How strongly can electrons and light ions of charge 2 bind?

Electrons of charge −1 and principal masses 1, 1 and 5 neutralize ions of charge 2 and principal masses 0.5, 0.5 and 1.5, in three dimensions, with Coulomb forces, in Hartree units. Both are fermions, whose numbers of flavours (spins and valleys, electrons first) are (2, 8), (4, 2), (4, 4), (12, 4) or (12, 8). We bound e, the least energy per ion over all numbers of particles.

The ratios of lower to upper bounds come from the printed numbers, and are rounded up.

Freeze one species, and let the other, with ν flavours and density ρ, move among them. By the Lieb–Thirring inequality its kinetic energy is at least K∫ρ^(5/3), with K = 0.3(6π²/(1.456ν))^(2/3)/m, where the geometric mean mass m is 1.71 for electrons and 0.7212 for ions. Each step is rounded to the safe side.

Baxter's inequality bounds the whole Coulomb energy by −pΣ1/Dᵢ, Dᵢ being a moving particle's distance to the nearest frozen one, and p = 5 for electrons or 8 for ions. Add and subtract μ for each moving particle. Minimizing over ρ, the well (p/r − μ)₊ around each frozen particle costs at most w/√μ, with w = (π²/2)(0.6/K)^(3/2)p³. So e ≥ −2μ − w/√μ for electrons, and −μ − 2w/√μ for ions.

Flavours | (2, 8) | (4, 2) | (4, 4) | (12, 4) | (12, 8)
electrons move: K | 1.307 | 0.8234 | 0.8234 | 0.3958 | 0.3958
w | 191.9 | 383.7 | 383.7 | 1152 | 1152
best μ | 13.2 | 21.0 | 21.0 | 43.6 | 43.6
e ≥ | −79.3 | −126 | −126 | −262 | −262
ions move: K | 1.229 | 3.099 | 1.952 | 1.952 | 1.229
w | 861.9 | 215.3 | 430.6 | 430.6 | 861.9
best μ | 90.6 | 35.9 | 57.0 | 57.0 | 90.6
e ≥ | −272 | −108 | −172 | −172 | −272

Thomas–Fermi theory keeps the screening. By Teller's theorem its molecules lie above their separate atoms. For an atom of charge z, any screened potential zχ(br)/r with χ(0) = 1 gives E ≥ −1.6π(0.6/K)^(3/2)z^(5/2)I/√b − z²bJ/2, with I = ∫χ^(5/2)dy/√y and J = ∫χ′²dy. The best b turns that into −cz^(7/3)/K.

χ(y) | I, a Beta function | J | c ≤
(1 − y)⁶, cut at 1 | B(1/2, 16) = 0.4466 | 36/11 | 2.291
(1 − y)⁷, cut at 1 | B(1/2, 37/2) = 0.4149 | 49/13 | 2.287
(1 + y)^(−7/2) | B(1/2, 33/4) = 0.6265 | 49/32 | 2.229
(1 + y)^(−6) | B(1/2, 29/2) = 0.4695 | 36/13 | 2.241

By the Lieb–Oxford inequality, exchange and correlation gain at most 1.64∫ρ^(4/3). A share x of the kinetic energy caps that at 1.64²/(4xK) for each moving particle (all for unit charge; moving ions have z = 1/2, and 16 times the energy). So e ≥ −a/(1 − x) − s/x, which at best is −(√a + √s)², with the atoms' a = 11.24/K and s = 1.3448/K for electrons, and 14.16/K and 10.7584/K for ions. Finally, split H = (T₁ + θV) + (T₂ + (1 − θ)V) to use both kinetic energies. Bounds −A and −B go with the coupling's square, so e ≥ −θ²A − (1 − θ)²B, or −AB/(A + B) at best.

Flavours | (2, 8) | (4, 2) | (4, 4) | (12, 4) | (12, 8)
electrons move: a | 8.600 | 13.66 | 13.66 | 28.40 | 28.40
s | 1.029 | 1.634 | 1.634 | 3.398 | 3.398
e ≥ | −15.6 | −24.8 | −24.8 | −51.5 | −51.5
ions move: a | 11.53 | 4.570 | 7.255 | 7.255 | 11.53
s | 8.754 | 3.472 | 5.512 | 5.512 | 8.754
e ≥ | −40.4 | −16.1 | −25.5 | −25.5 | −40.4
electrons' θ, by Teller | 0.72 | 0.39 | 0.51 | 0.33 | 0.44
e ≥, both, by Baxter | −61.4 | −58.2 | −72.8 | −104 | −134
e ≥, both, by Teller | −11.3 | −9.77 | −12.6 | −17.1 | −22.7

From above, distant atoms with two electrons in one spherical 1s orbital and the direction-averaged reduced mass 45/103 give e ≤ −1.244. Fermi seas at ion density n give tn^(2/3) − un^(1/3), or −u²/(4t) at best.

Flavours | (2, 8) | (4, 2) | (4, 4) | (12, 4) | (12, 8)
t, kinetic | 6.911 | 7.340 | 5.867 | 4.123 | 3.195
u, exchange | 3.574 | 4.276 | 3.682 | 3.253 | 2.782
e ≤, seas | −0.462 | −0.622 | −0.577 | −0.641 | −0.605
best lower/best upper | 9.09 | 7.86 | 10.2 | 13.8 | 18.3

So the matter is stable, and its binding is known to within a factor that runs from 7.86 to 18.3.